Intermediate Hamiltonians for a charge with two screening lengths

In the continuum in three dimensions, H = −½∇² + V(r) in atomic units, with V(r) = −(12e^(−r) + 10e^(−4r))/r. Bound the lowest level E with ℓ = 0 and with ℓ = 1, by splitting off a solvable Coulomb Hamiltonian H₀ and projecting the rest on N functions. Errors, in brackets, are relative to the binding energy.

Bounds are rounded outwards (lower ones down, upper ones up), and the Sturmians' κ and Z in the safe direction. Errors come from the printed numbers.

Write H = H₀ + W with W > 0. By Cauchy–Schwarz, W ≥ Σ|i⟩(B⁻¹)ᵢⱼ⟨j| for any N functions, where Bᵢⱼ = ⟨i|1/W|j⟩. Bazley takes H₀'s lowest eigenstates, so the levels are bounded below by those of an N×N matrix, but capped at the first level of H₀ that is left out. Ritz's upper bound uses ⟨i|W|j⟩ in place of B⁻¹. Integrals and eigenvalues are enclosed in interval arithmetic, and errors are measured from the middle of a validated node count's interval. The tables give that matrix's lowest eigenvalue, the cap, and the resulting bounds.

For ℓ = 0, −195.288003 < E < −195.288002, and the next level is between −25.5907 and −25.5906. The base potential −22/r leaves W = 2(11 − 6e^(−r) − 5e^(−4r))/r. H₀'s levels begin −242, −60.5 and −242/9, and its first two reduced radial functions are r e^(−22r) and (1 − 11r)r e^(−11r). In the first, ⟨1/W⟩ ≈ 0.021471596, whose inverse 46.5732 replaces ⟨W⟩ = 126203/2700 ≈ 46.7419. For N = 2, with normalized functions, B ≈ [[0.0214716, −0.000874795], [−0.000874795, 0.0287749]] and B⁻¹ ≈ [[46.6309, 1.41764], [1.41764, 34.7956]].
N | matrix's lowest | cap | lower | Ritz | lower, next level
1 | −195.427 | −60.5 | −195.43 (0.073%) | −195.258 (0.015%) | −60.5 (136%)
2 | −195.3809 | −242/9 | −195.381 (0.048%) | −195.273 (0.0077%) | −26.9 (5.1%)
3 | −195.3715 | −121/8 | −195.372 (0.043%) | −195.276 (0.0061%) | −25.71 (0.47%)
4 | −195.3680 | −9.68 | −195.368 (0.041%) | −195.277 (0.0056%) | −25.70 (0.43%)
6 | −195.3653 | −242/49 | −195.366 (0.040%) | −195.2781 (0.0051%) | −25.685 (0.37%)

Bound Coulomb states are not complete, but the Sturmians Sₙ, which are r e^(−κr) times Laguerre polynomials orthonormal in the weight 1/r, are. With a base −Z/r, they make H₀ + ½κ² diagonal, with entries κ(n + 1) − Z for n = 0, 1, …. Projecting W on Sₙ/r then proves E ≥ −½κ² if that diagonal plus B⁻¹ is positive, and no omitted entry is negative. Any Z ≥ 22 keeps W positive, and Z is taken about as large as the omitted entries allow. The Ritz column uses its own κ, at which −½κ² is its result. For N = 1, κ = 19.7679 and Z = 39 give the entries −19.2321 and 0.5358, and B⁻¹ ≈ 19.232116 lifts the first to 0.000016. For N = 2, κ = 19.763032 and Z = 59 give the entries −39.236968, −19.473936 and 0.289096. Then B ≈ [[0.0254550877, 0.000915543402], [0.000915543402, 0.0243817014]], and the sum [[0.1010384, −1.477159], [−1.477159, 21.59590]] has determinant 0.000016.
N | κ | Z | lower | Sturmian Ritz | time
1 | 19.7679 | 39 | −195.385 (0.050%) | −192.8 (1.3%) | 50 ms
2 | 19.763032 | 59 | −195.28872 (0.00037%) | −195.246 (0.022%) | 0.1 s
From below, two Sturmians beat the best result with six bound states.

For ℓ = 1, −23.552302 < E < −23.552301, and the next level is between −2.845 and −2.844. With the base −22/r, H₀'s levels begin −60.5, −242/9 and −121/8, and its first two reduced radial functions are r²e^(−11r) and (1 − 11r/3)r²e^(−22r/3). In the first, ⟨1/W⟩ ≈ 0.02709678, whose inverse 36.9048 replaces ⟨W⟩ ≈ 37.5569. For N = 2, with normalized functions, B ≈ [[0.0270968, −0.00301314], [−0.00301314, 0.0402340]] and B⁻¹ ≈ [[37.2146, 2.78702], [2.78702, 25.0633]].
N | matrix's lowest | cap | lower | Ritz | lower, next level
1 | −23.5952 | −242/9 | −26.9 (14%) | −22.94 (2.6%) | −26.9 (846%)
2 | −23.6414 | −121/8 | −23.642 (0.38%) | −23.44 (0.48%) | −15.2 (434%)
3 | −23.6312 | −9.68 | −23.632 (0.34%) | −23.483 (0.29%) | −9.68 (240%)
4 | −23.6260 | −121/18 | −23.626 (0.31%) | −23.496 (0.24%) | −6.73 (137%)
6 | −23.6212 | −121/32 | −23.622 (0.30%) | −23.506 (0.20%) | −3.79 (33%)
The cap sets the lower bound on E at N = 1.

With Sturmians, the entries are κ(n + 2) − Z. For N = 1, κ = 7.34 and Z = 22 give the entries −7.32 and 0.02, and B⁻¹ ≈ 7.77169 lifts the first to 0.45. For N = 2, κ = 6.884 and Z = 27.5 give the entries −13.732, −6.848 and 0.036. Then B ≈ [[0.07043399, 0.01374468], [0.01374468, 0.06681536]], and the sum [[1.05947, −3.04277], [−3.04277, 8.74455]] has determinant 0.0061.
N | κ | Z | lower | Sturmian Ritz | time
1 | 7.34 | 22 | −27.0 (15%) | −17.2 (27%) | 60 ms
2 | 6.884 | 27.5 | −23.70 (0.63%) | −22.3 (5.3%) | 0.1 s
3 | 6.8662 | 34 | −23.573 (0.088%) | −23.33 (0.94%) | 0.2 s
4 | 6.86366 | 41 | −23.5550 (0.011%) | −23.512 (0.17%) | 0.4 s
6 | 6.863294 | 54 | −23.55241 (0.00046%) | −23.5507 (0.0068%) | 0.7 s
From below, three Sturmians beat the best result with six bound states.